A spin-5 Bose gas with collision energies 5, 1, 9, 0, 7, 9: bounds for all particle numbers

N bosons of spin f = 5 share one spatial mode, so each has 11 states. With n_F the number of pairs of total spin F = 0, 2, 4, 6, 8, 10,
H = 5 n₀ + n₂ + 9 n₄ + 7 n₈ + 9 n₁₀.
Bound the ground-state energy E_N for every N, and the energy per pair e = lim 2E_N/N².

Bounds are rounded outwards (lower ones down, upper ones up), and the certificate's constant and x_F terms down. Gaps and percentages come from the printed numbers, and pair fractions are rounded to sum to 1.

The energy per pair is linear in the fractions x_F of pairs with each F, and any condensate bounds it from above. In one Zeeman state the x_F are squared Clebsch–Gordan coefficients, and the energies are about 9 for |5⟩, 8.053 for |4⟩, 5.530 for |3⟩, 6.975 for |2⟩, 5.883 for |1⟩ and 6.060 for |0⟩. The lowest has x = (0, 0, 0, 28/85, 24/95, 135/323). Among all superpositions of two Zeeman states, the following have the two lowest interior minima. The state √p |4⟩ + √(1 − p) |−3⟩ has at most (153/19) p² + (8931/1615) (1 − p)² + 3.5684 p(1 − p), which is at most 4.129 at p = 0.374. The state √p |5⟩ + √(1 − p) |−1⟩ has at most 9 p² + 5.8829 (1 − p)² + 5.9566 p(1 − p), which is at most 4.938 at p = 13/40. Varying all 11 amplitudes gives e ≤ 4.129, with x ≈ (<10⁻⁴, 0.1596, 0.0006, 0.3417, 0.2597, 0.2384).

For k = 1, …, 10, the rank-k multipole's square, N + 2 Σ R_k(F) n_F with the 6j symbol R_k(F) = 11{5 5 F; 5 5 k}, isn't negative. So G_k = Σ R_k(F) x_F ≥ −1/(N − 1), which tends to 0. Minimizing over the x_F under such conditions bounds e from below. Start from e ≥ 0 at x₆ = 1, and each time impose the violated one that gains most. Bounds come from the unrounded minima.
1. G₁ = (−30 x₀ − 27 x₂ − 20 x₄ − 9 x₆ + 6 x₈ + 25 x₁₀)/30 is −0.3 there. Imposing G₁ ≥ 0 gives e ≥ 2.382, at x₆ = 25/34 and x₁₀ = 9/34. In its place, G₅ (which was −0.38) would give 0.728, G₆ (which was −0.096) would give 0.437 and G₂ (which was −0.38) would give 0.349.
2. G₅ = (−156 x₀ + 22 x₂ + 40 x₄ − 59 x₆ + 66 x₈ + 9 x₁₀)/156 is −0.263 there. Imposing G₅ ≥ 0 gives e ≥ 3.689, at x₆ = 42/85, x₈ = 41/95 and x₁₀ = 24/323. In its place, G₆ (which was −0.066) would give 2.889 and G₂ (which was −0.13) would give 2.844.
3. G₂ = (390 x₀ + 277 x₂ + 60 x₄ − 149 x₆ − 174 x₈ + 225 x₁₀)/390 is −22/65 there. Imposing G₂ ≥ 0 gives e ≥ 4.002, at x₂ ≈ 0.15385, x₆ ≈ 0.36471, x₈ ≈ 0.24210 and x₁₀ ≈ 0.23934.
4. G₆ = (13260 x₀ − 5066 x₂ + 2040 x₄ − 1271 x₆ + 4614 x₈ + 225 x₁₀)/13260 is −0.00543 there. Imposing G₆ ≥ 0 gives e ≥ 4.032, at x₀ ≈ 0.003, x₂ ≈ 0.152, x₆ ≈ 0.361, x₈ ≈ 0.246 and x₁₀ ≈ 0.238.
All 10 now hold. As Σ x_F = 1,
5 x₀ + x₂ + 9 x₄ + 7 x₈ + 9 x₁₀ ≥ 4.0325 + 3.721 G₁ + 3.565 G₅ + 2.716 G₂ + 5.537 G₆ + 5.2643 x₄,
so for every N, 4.0325 N(N − 1) − 15.539 N ≤ 2E_N ≤ 4.129 N(N − 1). This certificate is rounded.

Unrounded, the best condensate has, for k ≤ 8, G₁ ≈ 0.0040, G₂ ≈ 0.0045, G₃ ≈ 0.049, G₄ ≈ 0.15, G₅ ≈ 0.017, G₆ ≈ 0.00079, G₇ ≈ 0.25, G₈ ≈ 0.060. With its energy rounded up to 4.129, the excess of 0.0965 over 4.0325 comes from the certificate's terms (multiplier times value in the unrounded state), led by 3.565·0.0171 for G₅ (63%), 3.721·0.00403 for G₁ (16%), 2.716·0.00451 for G₂ (13%), 5.537·0.000790 for G₆ (5%) and 5.2643·0.000596 for x₄ (3%).

Any q of the bosons have at least the q-particle ground energy, so that energy per pair also bounds e. It can be taken for the plain H, or after subtracting the best multiples of the G_k.
q | levels | e ≥, plain | e ≥, with G_k | gap | time
2 | 6 | 0.000 | 4.032 | 5.1% | 2 ms
3 | 18 | 0.861 | 4.035 | 4.9% | 0.2 s
4 | 55 | 2.181 | 4.035 | 4.9% | 0.3 s
6 | 338 | 2.726 | 4.037 | 4.8% | 0.7 s
Gaps are shares of 133/22 − 4.129, the gain over the mean pair energy. So 4.037 ≤ e ≤ 4.129, with the lower bound from the row q = 6, whose own certificate isn't printed. With the energy capped at that upper bound, the linear program proves that the optimal condensate has x₀ ≤ 0.012 and a spin per boson, √(30 G₁), of at most 0.88.

At finite N, the bounds on E_N are:
N | ≥ (same certificate) | ≥ (linear program at this N) | ≤ (diagonalization) | ≤ (condensate)
5 | 1.4 | 11.0 | 26.2 | 41.3
6 | 13.8 | 25.2 | 40.9 | 62.0
8 | 50.7 | 65.6 | 90.0 | 115.7
9 | 75.2 | 91.8 | 119.2 | 148.7
12 | 172.9 | 194.5 | 233.8 | 272.6